Frustrating spins 1/2 on a polyhedron of 10 triangles, 2 quadrilaterals and 2 pentagons

All 12 sites have spin s = 1/2. H = Σ J Sᵢ·Sⱼ over 24 bonds:
J = 2 on 1–8, 2–10, 4–11, 5–7, 6–7, 6–8, 10–12, 11–12
J = −1 on 1–2, 1–3, 2–3, 3–4, 3–5, 4–5, 7–8, 7–9, 8–9, 9–10, 9–11, 10–11
J = x on 1–6, 2–12, 4–12, 5–6
As x rises from 0, bound the first point x* at which the ground state's total spin changes.

Bounds are rounded outwards (lower ones down, upper ones up), and the intercepts and slopes of the states' lines are rounded up.

Write H = A + xB. For x ≤ 0, Lieb–Mattis applies to the sublattices {1…6,12} and {7…11}, of spins 7×1/2 = 7/2 and 5×1/2 = 5/2, so S = 1. Let E be the lowest energy with S = 1, and F that of the other 6 sectors. Certified diagonalization (<0.1 s) gives, at x = 0:
S | multiplets | energy ≥ | slope ⟨B⟩ ≤
0 | 132 | −8.439 | 0.825
1 | 297 | −9.785 | 0.911
2 | 275 | −9.116 | 0.872
3 | 154 | −7.602 | 0.685
4 | 54 | −5.758 | 0.425
The 2 sectors left out have energy ≥ −2.438.

Split B into solvable pieces, with S(…) summing spins:
  S₆·S(1,5) ≥ −(1/2)×(1 + 1) = −1; likewise S₁₂·S(2,4)
So B ≥ −2×1 = −2. By Weyl, F ≥ −9.116 − 2x while E's state at x = 0 gives E ≤ −9.784 + 0.911x, so x* ≥ 0.668/2.911 ≥ 0.229.

E and F are concave, so they lie above their chords and below their states' lines ⟨A⟩ + x⟨B⟩. The spin holds while one of E's lines is under F's chords, and has changed once one of F's lines is under E's chords.
x = 2: E ≥ −8.346 with line −7.631 − 0.357x, and F ≥ −8.133 (S = 0) with line −7.238 − 0.447x.
  −9.784 + 0.911x minus F's chord is −0.668 at 0 and 0.171 at 2, so x* ≥ 2×0.668/0.839 ≥ 1.59.
x = 1: E ≥ −8.903 with line −9.738 + 0.837x, and F ≥ −8.312 (S = 2) with line −8.997 + 0.686x.
  [1, 2] is safe: at worst, where two of E's lines meet at 2.107/1.194, −8.260 < −8.176.

So S = 1 for every x up to 2, and x* is larger, if it exists. Classical spins start to cant near 1.00. Further diagonalization finds a ground state with S = 1 at x = 3, 5 and 10.